Magnetization steps of spins 1/2 on a polyhedron of 8 triangles and 12 quadrilaterals

All 18 sites have spin s = 1/2. H = Σ J Sᵢ·Sⱼ over 36 bonds:
J = 1 on the path 1–2–…–18, 1–3, 1–4, 1–9, 2–6, 2–10, 3–5, 4–9, 5–8, 6–17, 7–12, 7–16, 8–11, 10–17, 11–18, 12–14, 13–15, 13–18, 14–16, 15–18
Bound the lowest energy E(S) of each total spin. With M the total Sᶻ, which M are provably the ground state's in H − hM?

Bounds on E(S) are rounded outwards (lower ones down, upper ones up), and the largest ε is rounded up. Gaps, steps and percentages come from the printed numbers.

The polarized state has E(9) = 36×0.25 = 9. A magnon Σ uᵢS⁻ᵢ lowers this by ε if εuᵢ = Σⱼ J sⱼ(uᵢ − uⱼ). Here Σⱼ J sⱼ is 2 on every site, which leads to ε(ε − 1)(ε − 3/2)²(ε − 2)³(ε − 5/2)²(ε − 3)³(ε² − 4ε + 1)(ε² − 4ε + 13/4)² = 0. The largest ε is the top root of ε² − 4ε + 1, just under 3.7321. Magnons are bosons whose hard cores and SᶻSᶻ repulsion (J > 0) only raise the energy, so E(9 − k) ≥ 9 − 3.7321k, and ε is the saturation field.

For S = 3, split H − 2M into solvable pieces and their symmetry images, whose minima add up to a lower bound. S(A) sums the spins on the sites A, and a ⊗ b → c gives the sizes of two spins and of their sum. M′ is a piece's own M:
  0.25 S(1,2,3)² − 0.5M′ is least at spin 1/2: 0.25×0.75 − 0.5×(1/2) = −0.0625; likewise S(1,4,9)², S(3,4,5)², S(12,13,14)², S(13,15,18)² and S(14,15,16)²
  0.25 S(1,3,4)² − 0.5M′ is least at spin 1/2: 0.25×0.75 − 0.5×(1/2) = −0.0625; likewise S(13,14,15)²
  0.5 S(1,10)·S(2,9) − 0.5M′ is least at 1 ⊗ 1 → 0: 0.5×(−2) − 0.5×0 = −1 [6 images]
  0.5 S(2,17)·S(6,10) − 0.5M′ is least at 1 ⊗ 1 → 0: 0.5×(−2) − 0.5×0 = −1 [6 images]
Bonds in several pieces get their full J: 2×0.5 = 1 on 1–2, 1–3, 2–6, 6–7 (and bonds equivalent by symmetry). The pieces' fields total 4×0.5 = 2 on every site. Subtract the squares' s(s+1) terms, 4.5. The sum is −6×0.0625 − 2×0.0625 − 6×1 − 6×1 − 4.5 = −17, so at M = S, E(S) ≥ −17 + 2S.

A moment bound minimizes ⟨H⟩ requiring only ⟨O†O⟩ ≥ 0 for spin polynomials O of a given degree, and that S² acts as S(S+1) in the moments used. From degree 2 it also uses two facts about a sector's lowest state: ⟨[H, Sᵢ·Sⱼ×Sₖ]⟩ = 0, and ⟨[O, [H, O]]⟩ ≥ 0 for O = Σ c Sᵢ·Sⱼ. At S = 3 the sizes are 21 (<0.1 s) and 867 (4 s) moments. Certified bounds on E(S), with the pieces retuned for each S:
S | multiplets | magnons ≥ | pieces ≥ | degree 1 ≥ | degree 2 ≥ | trial ≤
8 | 17 | 5.267 | 5.166 | −6.345 | 5.267 | 5.268
7 | 135 | 1.535 | 1.333 | −9.237 | 1.781 | 1.922
6 | 663 | −2.197 | −2.250 | −11.744 | −1.316 | −1.017
5 | 2244 | −5.929 | −5.400 | −13.887 | −3.983 | −3.608
4 | 5508 | −9.661 | −8.400 | −15.669 | −6.189 | −5.766
3 | 9996 | −13.393 | −11.000 | −17.091 | −7.944 | −7.505
2 | 13,260 | −17.125 | −12.000 | −18.155 | −9.232 | −8.716
1 | 11,934 | −20.857 | −12.000 | −18.864 | −9.997 | −9.571
0 | 4862 | −24.589 | −12.000 | −19.218 | −10.274 | −9.936

Relative to the spectrum's width, about 9 + 9.936 = 18.936, the worst gaps to the trial energies are 77% for magnons (at S = 0), 18% for pieces (at S = 3), 61% for degree 1 (at S = 8) and 2.7% for degree 2 (at S = 2).

M = S is lowest wherever its trial energy − hS is below the lower bound − hS′ of every other spin S′. That proves these steps below saturation:
  M = 7 between h = 1.922 + 1.316 = 3.238 and 5.267 − 1.922 = 3.345
  M = 8 between h = 5.268 − 1.781 = 3.487 and 9 − 5.268 = 3.732
The widest of these, at 8/9 of the full M, spans 6.6% of the saturation field. The table leaves M = 0, 1, 2, 3, 4, 5 and 6 undecided.